Staging in an intercalation compound, with V₄, V₅, V₆, V₇ and μ

Each gallery of an infinite layered host is empty or full, n = 0 or 1, and full galleries must be at least 4 apart. The energy is the sum over i of w = V₄nᵢ₋₄nᵢ + V₅nᵢ₋₅nᵢ + V₆nᵢ₋₆nᵢ + V₇nᵢ₋₇nᵢ − μnᵢ. Bound the least energy per gallery, E₀, over all sequences, for (V₄, V₅, V₆, V₇, μ) = (2, 1, −1, −2, 5), (4, 1, −2, −3, 4) and (2, 3, 1, 2, 4).

A sequence is a walk v → v′ on 14 states, the last seven symbols, and w(x) is the cost of appending x, with × if that is forbidden. For any function u, u(v′) − u(v) telescopes, so E₀ ≥ min [w + u(v′) − u(v)] over all steps. Any cycle's mean cost is an upper bound, and the best u reaches the minimum mean cycle.

For (2, 1, −1, −2, 5), no step is cheaper than appending 1 to 1000000, so E₀ ≥ −2 − 5 = −7.

v | w(0) | w(1)
0000000 | 0 | −5
0000001 | 0 | ×
0000010 | 0 | ×
0000100 | 0 | ×
0001000 | 0 | −3
0010000 | 0 | −4
0010001 | 0 | ×
0100000 | 0 | −6
0100001 | 0 | ×
0100010 | 0 | ×
1000000 | 0 | −7
1000001 | 0 | ×
1000010 | 0 | ×
1000100 | 0 | ×

Write the state as abdegmq. A linear program finds the best polynomial u of each degree.
Karp's algorithm finds the cycle (000001), which gives E₀ ≤ −1. Gaps are relative to the full range of the energy per gallery, from the minimum to the maximum mean cycle, 1.
Degree 1, 7 coefficients: u = (7e + 14g + 21m + 28q)/5 gives E₀ ≥ −7/5, a gap of 40%.
Degree 2, 13 coefficients: u = e + 2g + 3m + 4q + 2ag + am + 2aq + bm − 2a − b gives E₀ ≥ −1. Then no excess Δ = w + u(v′) − u(v) + 1 is negative:

v | u | Δ(0) | Δ(1)
0000000 | 0 | 1 | 0
0000001 | 4 | 0 | ×
0000010 | 3 | 0 | ×
0000100 | 2 | 0 | ×
0001000 | 1 | 0 | 1
0010000 | 0 | 0 | 0
0010001 | 4 | 0 | ×
0100000 | −1 | 0 | 0
0100001 | 3 | 0 | ×
0100010 | 3 | 0 | ×
1000000 | −2 | 3 | 0
1000001 | 4 | 0 | ×
1000010 | 2 | 1 | ×
1000100 | 2 | 0 | ×

Δ vanishes along 1000001 → 0000010 → 0000100 → 0001000 → 0010000 → 0100000 → 1000001, which repeats (000001), which is stage 6, so E₀ = (V₆ − μ)/6 = −1. Other cycles, such as (0000001), have no excess either. In all, 9 steps on 8 states lie on such cycles. The largest eigenvalue of their adjacency matrix is the root 1.1128 of x⁷ − x − 1, whose logarithm, 0.107, is the residual entropy per gallery. Now vary μ alone. As E₀ is concave, certificates at the crossings and limits (not shown) prove the whole table.

a ground state | E₀ | range
(0) | 0 | μ ≤ −2
(0000001) | (−2 − μ)/7 | −2 ≤ μ ≤ 5
(000001) | (−1 − μ)/6 | 5 ≤ μ ≤ 8
(0001) | (2 − μ)/4 | μ ≥ 8

For (4, 1, −2, −3, 4), no step is cheaper than appending 1 to 1000000, so E₀ ≥ −3 − 4 = −7.

v | w(0) | w(1)
0000000 | 0 | −4
0000001 | 0 | ×
0000010 | 0 | ×
0000100 | 0 | ×
0001000 | 0 | 0
0010000 | 0 | −3
0010001 | 0 | ×
0100000 | 0 | −6
0100001 | 0 | ×
0100010 | 0 | ×
1000000 | 0 | −7
1000001 | 0 | ×
1000010 | 0 | ×
1000100 | 0 | ×

Karp's algorithm finds the cycle (000001), which gives E₀ ≤ −1. Gaps are relative to the full range, 1.
Degree 1, 7 coefficients: u = (7e + 14g + 21m + 28q)/5 gives E₀ ≥ −7/5, a gap of 40%.
Degree 2, 13 coefficients: u = g + 2m + 3q + 2ag + am + 3aq + bm − 3a − 2b − d gives E₀ ≥ −1. Then no excess Δ = w + u(v′) − u(v) + 1 is negative:

v | u | Δ(0) | Δ(1)
0000000 | 0 | 1 | 0
0000001 | 3 | 0 | ×
0000010 | 2 | 0 | ×
0000100 | 1 | 0 | ×
0001000 | 0 | 0 | 3
0010000 | −1 | 0 | 0
0010001 | 2 | 0 | ×
0100000 | −2 | 0 | 0
0100001 | 1 | 0 | ×
0100010 | 1 | 0 | ×
1000000 | −3 | 4 | 0
1000001 | 3 | 0 | ×
1000010 | 0 | 2 | ×
1000100 | 0 | 1 | ×

Δ vanishes along 1000001 → 0000010 → 0000100 → 0001000 → 0010000 → 0100000 → 1000001, which repeats (000001), which is stage 6, so E₀ = (V₆ − μ)/6 = −1. Other cycles, such as (0000001), have no excess either. In all, 9 steps on 8 states lie on such cycles. The largest eigenvalue of their adjacency matrix is the root 1.1128 of x⁷ − x − 1, whose logarithm, 0.107, is the residual entropy per gallery. Now vary μ alone.

a ground state | E₀ | range
(0) | 0 | μ ≤ −3
(0000001) | (−3 − μ)/7 | −3 ≤ μ ≤ 4
(000001) | (−2 − μ)/6 | 4 ≤ μ ≤ 16
(0001) | (4 − μ)/4 | μ ≥ 16

For (2, 3, 1, 2, 4), no step is cheaper than appending 1 to 0000000, so E₀ ≥ −4.

v | w(0) | w(1)
0000000 | 0 | −4
0000001 | 0 | ×
0000010 | 0 | ×
0000100 | 0 | ×
0001000 | 0 | −2
0010000 | 0 | −1
0010001 | 0 | ×
0100000 | 0 | −3
0100001 | 0 | ×
0100010 | 0 | ×
1000000 | 0 | −2
1000001 | 0 | ×
1000010 | 0 | ×
1000100 | 0 | ×

Karp's algorithm finds the cycle (0001), which gives E₀ ≤ −1/2. Gaps are relative to the full range, 1/2.
Degree 1, 7 coefficients: u = (4e + 8g + 12m + 16q)/5 gives E₀ ≥ −4/5, a gap of 60%.
Degree 2, 13 coefficients: u = (a + 2b + 3d + 4e + 5g + 6m + 7q − ag − 4am − aq − 2bm − 5bq − 3dq)/2 gives E₀ ≥ −1/2. Then no excess Δ = w + u(v′) − u(v) + 1/2 is negative:

v | u | Δ(0) | Δ(1)
0000000 | 0 | 1/2 | 0
0000001 | 7/2 | 0 | ×
0000010 | 3 | 0 | ×
0000100 | 5/2 | 0 | ×
0001000 | 2 | 0 | 0
0010000 | 3/2 | 0 | 0
0010001 | 7/2 | 0 | ×
0100000 | 1 | 0 | 0
0100001 | 2 | 0 | ×
0100010 | 3 | 0 | ×
1000000 | 1/2 | 0 | 3/2
1000001 | 7/2 | 0 | ×
1000010 | 3/2 | 3/2 | ×
1000100 | 5/2 | 0 | ×

Δ vanishes along 0010001 → 0100010 → 1000100 → 0001000 → 0010001, which repeats (0001), which is stage 4, so E₀ = (V₄ − μ)/4 = −1/2. Other cycles, such as (000001) and (00000001), have no excess either. In all, 14 steps on 12 states lie on such cycles. The largest eigenvalue of their adjacency matrix is the root 1.2106 of x⁶ − x⁴ − 1, whose logarithm, 0.191, is the residual entropy per gallery. Now vary μ alone.

a ground state | E₀ | range
(0) | 0 | μ ≤ 0
(00000001) | −μ/8 | 0 ≤ μ ≤ 4
(0001) | (2 − μ)/4 | μ ≥ 4